A wire network of seven cells at flux 2/5 per square

· · · · 1 · ·
2 2 2 2 2 2 ·
3 4 · 5 2 2 2
· 6 · · 7 · ·

Equal digits mark the unit squares of one cell, and thin wires follow the cells' outlines. With f = 2/5 flux quanta per square, bound the lowest eigenvalue λ of (−i d/ds − a)², where a is the vector potential along a wire and junctions are Kirchhoff. In a superconductor, λ sets the Little–Parks shift of Tc.

Bounds are rounded outwards (lower ones down, upper ones up). Percentages come from the printed bounds.

From the picture's lower left corner, the junctions are at A(4, 3), B(5, 3), C(0, 2), D(1, 2), E(2, 2), F(3, 2), G(1, 1), H(2, 1), I(4, 1), J(5, 1). A ring of length P whose flux is δ from an integer costs at least (2πδ/P)². Share out each wire's kinetic energy among rings:

cells enclosed | wires | P | flux | level | share | share×level ≥
1 | AB AB′ | 4 | 2/5 | π²/25 | 1/6 | 0.0657
2 | AB AC BJ CD DE EF FI IJ | 18 | 18/5 | 4π²/2025 | 5/6 | 0.0162
3 | CD CG DG | 4 | 2/5 | π²/25 | 1/6 | 0.0657
4 | DE DG EH GH | 4 | 2/5 | π²/25 | 1/6 | 0.0657
5 | FI FI′ | 4 | 2/5 | π²/25 | 1/6 | 0.0657
6 | GH GH′ | 4 | 2/5 | π²/25 | 1/6 | 0.0657
7 | IJ IJ′ | 4 | 2/5 | π²/25 | 1/6 | 0.0657
1, 2, 3, 4, 5, 7 | AB′ AC BJ CG EF EH FI′ GH IJ′ | 24 | 28/5 | π²/900 | 1/6 | 0.0018

No wire's shares may exceed 1 in all, and each wire collects share×level from every ring through it. The phase θ is for later.

wire | cells beside it | ℓ | θ = 2πf∫x dy | share used | cost per probability
AB | 1, 2 | 1 | 0 | 1 | 0.0657 + 0.0162 = 0.0819
AB′ | 1 | 3 | −4π/5 | 1/3 | 0.0657 + 0.0018 = 0.0675
AC | 2 | 5 | 0 | 1 | 0.0162 + 0.0018 = 0.0180
BJ | 2 | 6 | −52π/5 | 1 | 0.0162 + 0.0018 = 0.0180
CD | 2, 3 | 1 | 0 | 1 | 0.0162 + 0.0657 = 0.0819
CG | 3 | 2 | 0 | 1/3 | 0.0657 + 0.0018 = 0.0675
DE | 2, 4 | 1 | 0 | 1 | 0.0162 + 0.0657 = 0.0819
DG | 3, 4 | 1 | −4π/5 | 1/3 | 0.0657 + 0.0657 = 0.1314
EF | 2 | 1 | 0 | 1 | 0.0162 + 0.0018 = 0.0180
EH | 4 | 1 | −8π/5 | 1/3 | 0.0657 + 0.0018 = 0.0675
FI | 2, 5 | 2 | −16π/5 | 1 | 0.0162 + 0.0657 = 0.0819
FI′ | 5 | 2 | −12π/5 | 1/3 | 0.0657 + 0.0018 = 0.0675
GH | 4, 6 | 1 | 0 | 1/2 | 0.0657 + 0.0657 + 0.0018 = 0.1332
GH′ | 6 | 3 | 4π/5 | 1/6 | 0.0657
IJ | 2, 7 | 1 | 0 | 1 | 0.0162 + 0.0657 = 0.0819
IJ′ | 7 | 3 | 4π/5 | 1/3 | 0.0657 + 0.0018 = 0.0675

The cheapest wire bounds the whole, so λ ≥ 0.0180, set by AC, BJ and EF. From above, London's trial state has constant modulus. If its phase winds (0, 4, 0, 1, 0, 0, 0) times around the cells, its loop currents 2πj obey Kirchhoff's equations, with lengths as resistances and winding − flux as the source:

4j₁ − j₂ = −2/5
−j₁ + 18j₂ − j₃ − j₄ − 2j₅ − j₇ = 4 − 18/5
−j₂ + 4j₃ − j₄ = −2/5
−j₂ − j₃ + 4j₄ − j₆ = 1 − 2/5
−2j₂ + 4j₅ = −2/5
−j₄ + 4j₆ = −2/5
−j₂ + 4j₇ = −2/5

Thus j ≈ (−0.0993, 0.0027, −0.0705, 0.1153, −0.0986, −0.0712, −0.0993), and Σj×(right side) ≈ 0.2458. Times 4π², over the total length 34, this gives λ ≤ 0.2855. The windings (0, 4, 1, 0, 0, 0, 0) give the next-lowest value, 0.3310.

Solving on each wire gives an exact count. The levels below k² number Σ⌊kℓ/π⌋ plus the negative pivots of the Hermitian matrix with diagonal Σ cot kℓ and off-diagonals −Σexp(iθ)/sin kℓ.

Here every kℓ is below π, so only the pivots count.

k | pivots, A to J | count
0.3596 | 2.96, 1.13, 2.78, 5.07, 6.39, 3.68, 5.29, 3.76, 5.22, 0.0076 | 0
0.3597 | 2.96, 1.13, 2.77, 5.07, 6.38, 3.68, 5.28, 3.76, 5.21, −0.00082 | 1

The count gives 0.129312 ≤ λ ≤ 0.129385. The rings reach 14% of that upper bound, and London's exceeds it by 121%.

The three methods at this and other fields:

flux f | rings' bound, best shares | λ | London's bound | windings
1/12 | 0.00639 | 0.0149 to 0.0150 | 0.0161 | (0, 1, 0, 0, 0, 0, 0)
1/6 | 0.0255 | 0.0483 to 0.0484 | 0.0641 | (0, 2, 0, 0, 0, 0, 0)
1/4 | 0.0282 | 0.0825 to 0.0826 | 0.145 | (0, 3, 0, 0, 0, 0, 0)
1/3 | 0.0132 | 0.111 to 0.112 | 0.249 | (0, 3, 0, 1, 0, 0, 0)
2/5 | 0.0190 | 0.129312 to 0.129385 | 0.286 | (0, 4, 0, 1, 0, 0, 0)
5/12 | 0.0171 | 0.132 to 0.133 | 0.301 | (0, 4, 0, 1, 0, 0, 0)
1/2 | 0.0297 | 0.141 to 0.142 | 0.384 | (0, 5, 0, 1, 0, 0, 0)